Lattice gas on a chain with the infinite-range repulsion 256(3/4)ʳ

Each site of an infinite chain holds at most one classical particle, and every pair at distance r costs V(r) = 256(3/4)ʳ. Bound the least energy per site, E₀, over all configurations of density θ = 2/7, 2/5, 5/11, 7/12 or 7/10.

Bounds, including those on the terms of a sum, are rounded outwards (lower ones down, upper ones up). Values marked “about” are rounded to the nearest, and percentages come from the printed numbers.

Number the particles along the chain. The distance from one to its k-th successor is an integer with mean k/θ. If a potential U is convex, Jensen's inequality says that it costs least when that distance takes only the two nearest integers. Summing over k gives Hubbard's lower bound. Here V is convex, with second differences 12, 9, 27/4, …, so take U = V.

At θ = 2/7, k = 1 to 2 cost at least (U(3) + U(4))/2 = 94.5 and U(7) ≥ 34.171 per particle. Each further 2 in k adds 7 to the distances, and all those terms add at least 19.821. The sum, times θ, gives E₀ ≥ 42.426. Particles at ⌊k/θ⌋ repeat 1001000 and have just these distances, so they are a ground state, and the same series, rounded up, gives E₀ ≤ 42.427. Allowing real distances k/θ would give about 42.107, which is 0.75% below that, and keeping only k = 1 would give 27.000, or 36% below. The bound has a kink in θ wherever k/θ is an integer r, so the chemical potential jumps by Σ r[V(r−1) − 2V(r) + V(r+1)], here over r = 7, 14, …, which is about 26.5.

At θ = 2/5, k = 1 to 2 cost at least (U(2) + U(3))/2 = 126 and U(5) = 60.75 per particle. Each further 2 in k adds 5 to the distances, and all those terms add at least 58.105. The sum, times θ, gives E₀ ≥ 97.942. Particles at ⌊k/θ⌋ repeat 10100 and have just these distances, so they are a ground state, and the same series, rounded up, gives E₀ ≤ 97.943. Allowing real distances k/θ would give about 97.264, which is 0.69% below that, and keeping only k = 1 would give 50.400, or 49% below. The jump in chemical potential is a sum over r = 5, 10, …, which is about 43.5.

At θ = 5/11, k = 1 to 5 cost at least (4U(2) + U(3))/5 = 136.8, (3U(4) + 2U(5))/5 = 72.9, (2U(6) + 3U(7))/5 ≥ 38.728, (U(8) + 4U(9))/5 ≥ 20.503 and U(11) ≥ 10.812 per particle. Each further 5 in k adds 11 to the distances, and all those terms add at least 12.336. The sum, times θ, gives E₀ ≥ 132.76. Particles at ⌊k/θ⌋ repeat 10101010100 and have just these distances, so they are a ground state, and the same series, rounded up, gives E₀ ≤ 132.77. Allowing real distances k/θ would give about 131.77, which is 0.75% below that, and keeping only k = 1 would give 62.18, or 53% below. The jump in chemical potential is a sum over r = 11, 22, …, which is about 10.8.

At θ = 7/12, k = 1 to 7 cost at least (2U(1) + 5U(2))/7 ≥ 157.714, (4U(3) + 3U(4))/7 ≥ 96.428, (6U(5) + U(6))/7 ≥ 58.580, (U(6) + 6U(7))/7 ≥ 35.799, (3U(8) + 4U(9))/7 ≥ 21.967, (5U(10) + 2U(11))/7 ≥ 13.386 and U(12) ≥ 8.109 per particle. Each further 7 in k adds 12 to the distances, and all those terms add at least 12.822. The sum, times θ, gives E₀ ≥ 236.13. Particles at ⌊k/θ⌋ repeat 110101101010 and have just these distances, so they are a ground state, and the same series, rounded up, gives E₀ ≤ 236.14. Allowing real distances k/θ would give about 234.25, which is 0.80% below that, and keeping only k = 1 would give 91.99, or 61% below. The jump in chemical potential is a sum over r = 12, 24, …, which is about 8.65.

At θ = 7/10, k = 1 to 7 cost at least (4U(1) + 3U(2))/7 ≥ 171.428, (U(2) + 6U(3))/7 ≥ 113.142, (5U(4) + 2U(5))/7 ≥ 75.214, (2U(5) + 5U(6))/7 ≥ 49.901, (6U(7) + U(8))/7 ≥ 32.951, (3U(8) + 4U(9))/7 ≥ 21.967 and U(10) ≥ 14.416 per particle. Each further 7 in k adds 10 to the distances, and all those terms add at least 28.585. The sum, times θ, gives E₀ ≥ 355.32. Particles at ⌊k/θ⌋ repeat 1110110110 and have just these distances, so they are a ground state, and the same series, rounded up, gives E₀ ≤ 355.33. Allowing real distances k/θ would give about 352.56, which is 0.78% below that, and keeping only k = 1 would give 119.99, or 66% below. The jump in chemical potential is a sum over r = 10, 20, …, which is about 13.5.